Bounds from closed walks for the Hubbard model on a chain with four-rings and five sites per cell at n = 1

Spin-½ electrons move on an infinite one-dimensional lattice with sites A, B, C, D and E in each cell. Each cell's bonds, with the far end's cell offset in brackets, are of two types:
  α: A–C, B–C, E–A(1), E–B(1)
  β: A–D, B–D, D–E, D–C(1)
Coordination numbers are 3 for A, B, C and E, and 4 for D.

  H = −Σ_bonds t T_ij + Σ_sites U d_i,

with T_ij = Σ_σ (c†_iσ c_jσ + h.c.), n_i = n_i↑ + n_i↓ and d_i = n_i↑ n_i↓. Here t = 1 and U = 4. There is n = 1 electron per site, and e is the ground-state energy per site. What do closed walks prove about e and ⟨d⟩?

Bounds are rounded outwards (lower ones down, upper ones up). Gaps come from the printed bounds, as does the percentage after “at least”, which is rounded down.

The Langer–Mattis bound. The lattice is bipartite, so averaging over particle–hole conjugation makes every ⟨n_iσ⟩ = ½. Then b_iσ = (2n_i,−σ − 1)c_iσ has {b, b†} = 1 and ⟨{c, b†}⟩ = 0, so c and b obey Pauli's principle as two orbitals would. Since d = (c†b + b†c)/4 + n_σ/2, H is quadratic in them apart from U/4 per site, and a level ε of the hopping matrix gives the block [[ε, 0.5], [0.5, 0]] for each spin. Filling the negative levels gives
  e ≥ 1 − avg √(ε² + 1),
where avg is the mean over that matrix's spectrum. The Fermi sea in a staggered magnetic field ±Δ has ⟨d_i⟩ = ¼ − m_i², m_i being its staggered shift of ⟨n_i↑⟩. With |U|m² ≥ 2Δm − Δ²/|U|,
  e ≤ 1 + Δ²/4 − avg √(ε² + Δ²).

At wave number k the levels solve ε⁵ − 8ε³ + (8 cos k)ε² = 0. Let w count the walks of j steps to each site. Then Σw², averaged over the start, is M_2j = avg ε^2j.
  From A (and likewise B, C and E), by j:
    1: 1 on E(−1), C, D. Σw² = 3.
    2: 3 on A, B; 2 on D(−1); 1 on E, C(1). Σw² = 24.
    3: 8 on E(−1), C, D; 2 on A(−1), B(−1), A(1), B(1). Σw² = 208.
    4: 24 on A, B; 20 on D(−1); 12 on E, C(1); 4 on E(−2), C(−1), D(1). Σw² = 1888.
    5: 72 on D; 68 on E(−1), C; 28 on A(−1), B(−1), A(1), B(1); 8 on D(−2); 4 on E(1), C(2). Σw² = 17664.
    6: 208 on A, B; 192 on D(−1); 128 on E, C(1); 64 on E(−2), C(−1), D(1); 8 on A(−2), B(−2), A(2), B(2). Σw² = 168704.
  From D, by j:
    1: 1 on A, B, E, C(1). Σw² = 4.
    2: 4 on D; 2 on E(−1), C, A(1), B(1). Σw² = 32.
    3: 8 on A, B, E, C(1); 4 on D(−1), D(1). Σw² = 288.
    4: 32 on D; 20 on E(−1), C, A(1), B(1); 4 on A(−1), B(−1), E(1), C(2). Σw² = 2688.
    5: 72 on A, B, E, C(1); 48 on D(−1), D(1); 8 on E(−2), C(−1), A(2), B(2). Σw² = 25600.
    6: 288 on D; 192 on E(−1), C, A(1), B(1); 64 on A(−1), B(−1), E(1), C(2); 16 on D(−2), D(2). Σw² = 247296.
So M_2 = (4 × 3 + 4)/5 = 3.2, M_4 = (4 × 24 + 32)/5 = 25.6, M_6 = (4 × 208 + 288)/5 = 224, M_8 = (4 × 1888 + 2688)/5 = 2048, M_10 = 19251.2 and M_12 = 184422.4.

In x = ε², the square root has negative even derivatives and positive odd ones. So Gauss's quadrature overestimates its mean, and Radau's, with an extra node at x = 0, underestimates it.
  One Gauss node, at M_2: e ≥ 1 − √(3.2 + 1) ≥ −1.0494.
  One Radau node, at M_4/M_2 = 8 with weight M_2²/M_4 = 0.4, and Δ = 1.6: 1 + 0.64 − (0.6) × 1.6 − (0.4)√(8 + 2.56) gives e ≤ −0.6198.
More nodes are zeros of the orthogonal polynomials P_(j+1) = εP_j − a_j P_(j−1), with a_j = 3.2, 4.8, 1.25, 49/12, 296/147, 4712/1813. Each sum is of weight × square root, and its bound is certified from unrounded values.
  Gauss, to M_6: 4x² − 37x + 16 = 0 at 0.45479 and 8.79521; 0.67085 × 1.20615 + 0.32915 × 3.12973 ≈ 1.83930, so e ≥ −0.8393.
  Radau, to M_8, Δ = 1.6: 3x² − 40x + 110 = 0 at 3.87780 and 9.45553; 0.53455 × 1.60000 + 0.21534 × 2.53728 + 0.25011 × 3.46634 ≈ 2.26862, so e ≤ −0.6286.
  Gauss, to M_10: 147x³ − 2256x² + 8128x − 1184 = 0 at 0.15202, 5.42058 and 9.77434; 0.59095 × 1.07332 + 0.20396 × 2.53389 + 0.20509 × 3.28243 ≈ 1.82428, so e ≥ −0.8243.
  Radau, to M_12, Δ = 1.6: 37x³ − 664x² + 3328x − 3824 = 0 at 1.63227, 6.36342 and 9.95026; 0.49289 × 1.60000 + 0.13989 × 2.04750 + 0.19021 × 2.98721 + 0.17701 × 3.53698 ≈ 2.26933, so e ≤ −0.6293.
Walks of 16 steps give −0.8228 ≤ e ≤ −0.6293, and of 24 or 32 steps give −0.8223 ≤ e ≤ −0.6293, in <0.1 s. By Radau's rule the lower formula is at most −0.8222.

Anderson's bound instead spreads one cell of H − μN over equivalent terms of an operator h on the sites D0 E0 A1 B1 C1 D1, numbered from 1, and takes its lowest level over all particle numbers. Sites are named by position, so B1 is site B of cell 1. The best weights, at μ = 2, round to
  h = −4(T_23 + T_24 + T_35 + T_45)/4 − 4(T_12 + T_15 + T_36 + T_46)/4 + 16(d_2 + d_3 + d_4 + d_5)/4 + 4(d_1 + d_6)/2 − 8(n_2 + n_3 + n_4 + n_5)/4 − 2(n_1 + n_6)/2.
With 0, 1, 2, … electrons the lowest levels are about 0.00, −4.56, −8.64, −10.42, −11.87, −13.03, −14.023, −13.03, −11.87, −10.42, −8.64, −4.56, 0.00. The proved minimum gives e ≥ [−14.0226 + 2 × 5]/5 ≥ −0.8046.
Below, U varies, and the best bounds' gap is relative to |upper bound|.
U | Langer–Mattis | cluster | upper bound | gap
1 | −1.1076 | −1.2001 | −1.0436 | 6.1%
2 | −0.9965 | −1.0429 | −0.8774 | 14%
4 | −0.8223 | −0.8046 | −0.6293 | 28%
8 | −0.5913 | −0.5294 | −0.3724 | 42%
16 | −0.3602 | −0.3011 | −0.1963 | 53%
The cluster is better at U = 4, 8 and 16. At large U the two formulas tend to −6.4/|U| and −3.2/|U|.

At U = 4, a matrix-product state of bond dimension 100 improves the upper bound to −0.6805, so at least 26% of the gap between the two 32-step bounds lies on the upper side. Thus −0.8046 ≤ e ≤ −0.6805. The lower bound comes from the cluster, as worked above. Since e is concave in U with slope ⟨d⟩, the chord to U = 8 gives ⟨d⟩ ≥ (−0.5294 + 0.6805)/4 ≥ 0.037, and that to U = 1 gives ⟨d⟩ ≤ (−0.6805 + 1.1076)/3 ≤ 0.143. Uncertified, the lower formula's slope is 0.075, and the best trial state has 0.090.